Four strictly correlated electrons in a dot of 15 squares

In the continuous plane, the density ρ is constant on unit squares, listed with their lowest corners: A (3,0) 0.3, B (4,0) 0.3, C (1,1) 0.2, D (2,1) 0.3, E (3,1) 0.4, F (4,1) 0.35, G (5,1) 0.3, H (6,1) 0.15, J (0,2) 0.1, K (1,2) 0.2, L (3,2) 0.4, M (4,2) 0.35, P (5,2) 0.3, Q (5,3) 0.2, R (5,4) 0.15. Pairs at distance d repel with w = 1/d. V is the least mean repulsion of any plan, a joint distribution of the 4 positions with density ρ.

Bounds on V are rounded outwards (lower ones down, upper ones up). Gaps come from the printed numbers.

With ∫rρ = (15.95, 7.6) and ∫r²ρ ≈ 90.167, the mean d² of a pair is at most (2/3)(90.167 − 312.163/4) ≈ 8.084, which would need a fixed centre of mass. As w is falling and convex in d², V ≥ 2.110.

A plan on cell centres becomes a continuous one, with the same distances, when all particles slide together across their cells. This one gives V ≤ 2.728:
probability | cells | d² | repulsion, rounded
0.05 | AFKP | 2, 8, 8, 10, 2, 16 | 0.707 + 0.354 + 0.354 + 0.316 + 0.707 + 0.250 = 2.688
0.05 | AFKQ | 2, 8, 13, 10, 5, 17 | 0.707 + 0.354 + 0.277 + 0.316 + 0.447 + 0.243 = 2.344
0.15 | AFLQ | 2, 4, 13, 2, 5, 5 | 0.707 + 0.500 + 0.277 + 0.707 + 0.447 + 0.447 = 3.085
0.05 | AGLR | 5, 4, 20, 5, 9, 8 | 0.447 + 0.500 + 0.224 + 0.447 + 0.333 + 0.354 = 2.305
0.15 | BDLP | 5, 5, 5, 2, 10, 4 | 0.447 + 0.447 + 0.447 + 0.707 + 0.316 + 0.500 = 2.864
0.05 | BDMR | 5, 4, 17, 5, 18, 5 | 0.447 + 0.500 + 0.243 + 0.447 + 0.236 + 0.447 = 2.320
0.1 | BEKP | 2, 13, 5, 5, 5, 16 | 0.707 + 0.277 + 0.447 + 0.447 + 0.447 + 0.250 = 2.575
0.15 | CEGM | 4, 16, 10, 4, 2, 2 | 0.500 + 0.250 + 0.316 + 0.500 + 0.707 + 0.707 = 2.980
0.05 | CEHM | 4, 25, 10, 9, 2, 5 | 0.500 + 0.200 + 0.316 + 0.333 + 0.707 + 0.447 = 2.503
0.05 | DFHL | 4, 16, 2, 4, 2, 10 | 0.500 + 0.250 + 0.707 + 0.500 + 0.707 + 0.316 = 2.980
0.05 | DFHR | 4, 16, 18, 4, 10, 10 | 0.500 + 0.250 + 0.236 + 0.500 + 0.316 + 0.316 = 2.118
0.1 | EGJM | 4, 10, 2, 26, 2, 16 | 0.500 + 0.316 + 0.707 + 0.196 + 0.707 + 0.250 = 2.676

For a lower bound, take any plan and round each coordinate up or down at random, independently and without bias, to a mesh of spacing h. That adds a variance of h²/6 on average, so if w″ ≤ κ the repulsion rises by at most κh²/6 for each pair and axis, or 2κh² in all. Lowering 1/d to (3c² − d²)/(2c³) for d < c makes κ = 2/c³. Whatever the plan, each cell's weight goes equally to its corners, giving node occupations m. So for any potential u on the nodes, the rounded plan costs at least the mesh bound, Σmu + min(repulsion − Σu), minimized over all their configurations. For h = 1 and c = 2.4, with an optimal u rounded:
y = 0, x = 3, 4, 5: m = 0.075, 0.15, 0.075; u = 0.47, 0.543, 0.483
y = 1, x = 1, 2, 3, 4, 5, 6, 7: m = 0.05, 0.125, 0.25, 0.3375, 0.2375, 0.1125, 0.0375; u = 0.192, 0.454, 0.725, 0.834, 0.748, 0.494, 0.22
y = 2, x = 0, 1, 2, 3, 4, 5, 6, 7: m = 0.025, 0.125, 0.175, 0.275, 0.375, 0.325, 0.1875, 0.0375; u = 0.034, 0.224, 0.496, 0.769, 0.914, 0.821, 0.574, 0.252
y = 3, x = 0, 1, 2, 3, 4, 5, 6: m = 0.025, 0.075, 0.05, 0.1, 0.1875, 0.2125, 0.125; u = 0, 0.157, 0.353, 0.626, 0.749, 0.676, 0.444
y = 4, x = 5, 6: m = 0.0875, 0.0875; u = 0.381, 0.266
y = 5, x = 5, 6: m = 0.0375, 0.0375; u = 0.163, 0.094
Rounded down, Σmu is 2.4751 and the minimum is −0.1843, with particles at (3, 0), (5, 2), (5, 2) and (3, 3).

Finer meshes, with upper bounds from sliding plans across cells of side h (the best of which stands for V in gap/V), give
h | nodes | c | mesh bound | 2κh², rounded up | V ≥ | V ≤ | gap/V | time
1 | 29 | 2.4 | 2.290 | 0.290 | 2.000 | 2.728 | 28% | 0.08 s
1/2 | 87 | 2 | 2.453 | 0.125 | 2.328 | 2.586 | 10% | 2 s

Averages over the finest plan (uncertified):
one electron in | the others' centre | nearest neighbour
A, around (3.5, 0.5) | (4.3, 2.4) | 1.8
B, around (4.5, 0.5) | (3.8, 2.4) | 1.7
C, around (1.5, 1.5) | (4.5, 1.8) | 2.3
D, around (2.5, 1.5) | (4.9, 2.1) | 1.8
E, around (3.5, 1.5) | (3.8, 2.0) | 1.7
F, around (4.5, 1.5) | (4.1, 2.0) | 1.6
G, around (5.5, 1.5) | (3.2, 2.1) | 1.8
H, around (6.5, 1.5) | (3.7, 1.9) | 2.2
J, around (0.5, 2.5) | (4.3, 1.8) | 3.0
K, around (1.5, 2.5) | (4.5, 1.6) | 2.4
L, around (3.5, 2.5) | (4.2, 1.7) | 1.7
M, around (4.5, 2.5) | (3.7, 1.8) | 1.6
P, around (5.5, 2.5) | (3.3, 1.5) | 1.8
Q, around (5.5, 3.5) | (3.8, 1.5) | 2.2
R, around (5.5, 4.5) | (4.0, 1.5) | 2.5